A spin glass with unequal bonds on the two-leg ladder, repeating every 18 sites

The infinite two-leg ladder consists of the integer points (x, y) with y = 0 or 1, with metric R² = x² + y². Spins σ = ±1 have H = −Σ J σσ′, with bonds on the pairs at R² = 1. The couplings have period (9,0). A cell's sites are a (0,0), b (1,0), c (2,0), d (3,0), e (4,0), f (5,0), g (6,0), h (7,0), i (8,0), j (0,1), k (1,1), l (2,1), m (3,1), n (4,1), o (5,1), p (6,1), q (7,1), r (8,1). Two letters name a bond, which may cross into the next cell. Unless listed, J = 1.

Sample 1: J = −1 on ab, op; J = −2 on en; J = 2 on aj, ir; J = −3 on ai, no; J = 3 on dm, fg, gh, gp, hi, jr, pq.
Sample 2: J = −1 on cd, en, ir, jk, op; J = 2 on ab, dm, fo, hi, no; J = −3 on aj, cl, de, kl, lm; J = 3 on bc, ef, fg, hq.
Sample 3: J = −1 on kl, no, op, qr; J = −2 on aj; J = 2 on ef, hq, ir, jr; J = −3 on cl, en; J = 3 on ai, dm, fg, hi.
Sample 4: J = −1 on jk, no; J = −2 on aj, dm; J = 2 on bc, bk, gh, gp, jr; J = −3 on fg; J = 3 on de, hi, ir, lm, pq, qr.

Bound each sample's ground-state energy per cell, E₀, over all configurations of the infinite lattice.

Per cell, E = −S + 2W, where S is the sum of the strengths |J|, and W is that sum over the broken (positive) terms. A loop with a negative product of J is frustrated: it must break a bond. If such loops are weighted so that those through each term add to at most its strength, their total weight is at most W. Those tried here repeat no letter, and loops must close in the infinite lattice.

Sample 1 has S = 48. Its shortest candidates have 4 terms (abkj, airj, denm, fgpo), and the best weights give W ≥ 4.
The certificate puts weight 2 on airj; 1 on denm, fgpo. So E₀ ≥ −48 + 2·4 = −40.
Setting σ = −1 only on a, n breaks aj, mn, op, so W = 4 and E₀ = −40. A ground state can break terms with spare strength only at zero density, and here these are ab, ai, bc, bk, cd, cl, dm, ef, en, fg, gh, gp, hi, hq, jk, jr, kl, lm, no, pq, qr.

Sample 2 has S = 50. Its shortest candidates have 4 terms (cdml, efon, fgpo, hirq), and the best weights give W ≥ 4.
The certificate puts weight 1 on cdml, efon, fgpo, hirq. So E₀ ≥ −50 + 2·4 = −42.
Setting σ = −1 only on e, f, g, h, i, j, l, p, q, and reversing all spins with each step of (9,0), breaks cd, fo, qr, so W = 4 and E₀ = −42. Strength is spare on ab, ai, aj, bc, bk, cl, de, dm, ef, fg, gh, hi, hq, jk, jr, kl, lm, mn, no, pq.

Sample 3 has S = 44. Its shortest candidates have 4 terms (abkj, airj, cdml, denm, fgpo, hirq), and the best weights give W ≥ 6.
The certificate puts weight 1 on abkj, airj, cdml, denm, fgpo, hirq. So E₀ ≥ −44 + 2·6 = −32.
Setting σ = +1 only on b, c, d, j, k, m, n, r breaks ab, de, ir, lm, op, so W = 6 and E₀ = −32. Strength is spare on ai, bc, cl, dm, ef, en, fg, gh, hi, hq, jr, kl, no, pq.

Sample 4 has S = 48. Its shortest candidates have 4 terms (airj, cdml, denm, efon, fgpo), and the best weights give W ≥ 4.
The certificate puts weight 1 on airj, cdml, denm, fgpo. So E₀ ≥ −48 + 2·4 = −40.
Setting σ = −1 only on g, h, i, j, o, p, q, r breaks ai, dm, fo, so W = 4 and E₀ = −40. Strength is spare on ab, aj, bc, bk, de, ef, fg, gh, gp, hi, hq, ir, jk, jr, kl, lm, no, pq, qr.

All this took 0.07 s.